Delsarte–Yudin bounds for 69 pure states on ℂP⁶ with the Yukawa repulsion exp(−2.5r)/r

N = 69 pure states of a system with 7 levels act as classical particles. Unit vectors x and y have the distance r = √(1 − |⟨x,y⟩|²). The energy E sums exp(−2.5r)/r over all 2346 pairs, and E₀ is its minimum.

Bounds are rounded outwards (lower ones down, upper ones up). Gaps come from the printed bounds, and shares of the gap are rounded so that they add up.

Write exp(−2.5r)/r as f(t), with t = |⟨x,y⟩|². The zonal polynomials of ℂP⁶ are P₁ = (7t − 1)/6, P₂ = (36t² − 16t + 1)/21, P₃ = (165t³ − 135t² + 27t − 1)/56, P₄ = (715t⁴ − 880t³ + 330t² − 40t + 1)/126, … By the addition theorem, each structure factor S_k = 1 + (2/69) Σ_pairs P_k(t) is a sum of squares. For h = Σ c_k P_k,
E = 2380.5 c₀ − 34.5 h(1) + Σ_pairs (f − h) + 34.5 Σ_(k≥1) c_k S_k,
so E₀ ≥ 2380.5 c₀ − 34.5 h(1) if h ≤ f and c₁, c₂, … ≥ 0.

Where should h touch f? The uniform moments are ⟨t^j⟩ = 1/7, 1/28, 1/84, … If S₁ to S_m vanished, a particle's 68 partners would have Σ t^j = 69⟨t^j⟩ − 1 = 62/7, 41/28, −5/28, … up to j = m. Rule m, the Gauss or Radau quadrature for these sums, puts w partners at each root t of a polynomial. As f's derivatives are nonnegative, its Hermite interpolant there is an h ≤ f. Each has c_k ≥ 0, and proves E₀ ≥ 34.5 Σ w f. The last column is the rule's own 1 + Σ w P_(m+1)(t), which no real configuration can make negative. All entries are calculated from the unrounded t and w.
m | polynomial | t (w) | f(t) | lower bound | S_(m+1)
1 | 238t − 31 | 0.130 (68) | 0.1042 | 244.38 | −0.53
2 | t(248t − 41) | 0 (14.43), 0.165 (53.57) | 0.08208, 0.1115 | 246.954 | 1.2
At m = 3, 720t² + 856t − 127 has a root outside (0, 1). Rule 2 has S₄ = 1.1, S₅ = 0.86, S₆ = 1.1, S₇ = 0.96, S₈ = 1.0, and nothing negative up to k = 14, so by duality those degrees add nothing.

For an explicit h of degree 2, round the nodes to 0, 0.15, 0.15 (doubled where h is tangent). Calculated unrounded and shown to 6 decimals, f's divided differences are
order 0: 0.082085, 0.108216, 0.108216
order 1: 0.174206, 0.210377
order 2: 0.24114
h = 0.082085 + 0.174206t + 0.24114t(t − 0.15)
= 0.082085 + 0.138035t + 0.24114t²
= 0.110416 + 0.210179 P₁ + 0.140665 P₂.
Here f − h = t(t − 0.15)² f⁽³⁾(ξ)/6 ≥ 0, h(1) = 0.46126 and E₀ ≥ 246.93.

The best of 451 numerical descents has, numerically, 69 inequivalent sites, with t from 0.0001 to 0.257. Its verified energy gives 246.954 ≤ E₀ ≤ 247.181. Random positions average 264.06, so the correlation energy (the amount that the upper bound saves) is 16.88. Relative to the correlation energy, the gap is 17% at degree 1 and 1.3% at 2.

Of the remaining gap of 0.227, Σ (f − h) supplies 92.0% (all shares are uncertified, and from unrounded values). Here the trial's pairs are assigned to the relaxed optimum's nearest shell in t:
r | partners, relaxed | partners, trial | share of gap
0.914 | 53.6 | 49.77 | 57.5%
1.000 | 14.4 | 18.23 | 34.5%
The S_k supply 8.0%. Forbidding P_k at degree 2 adds the last column to the relative gap. A 0 means zero within the solvers' tolerance.
k | c_k | relaxed S_k | trial S_k | share of gap | loss
1 | 0.212 | 0 | 3.4×10⁻⁵ | 0.1% | 322%
2 | 0.146 | 0 | 0.0035 | 7.9% | 15%

No slack term can exceed the gap, so a ground state has every r ≥ 0.5 (by interval bounds on the last f − h; the trial's least is 0.862) and S₁ ≤ 0.227/(34.5c₁) ≤ 0.032.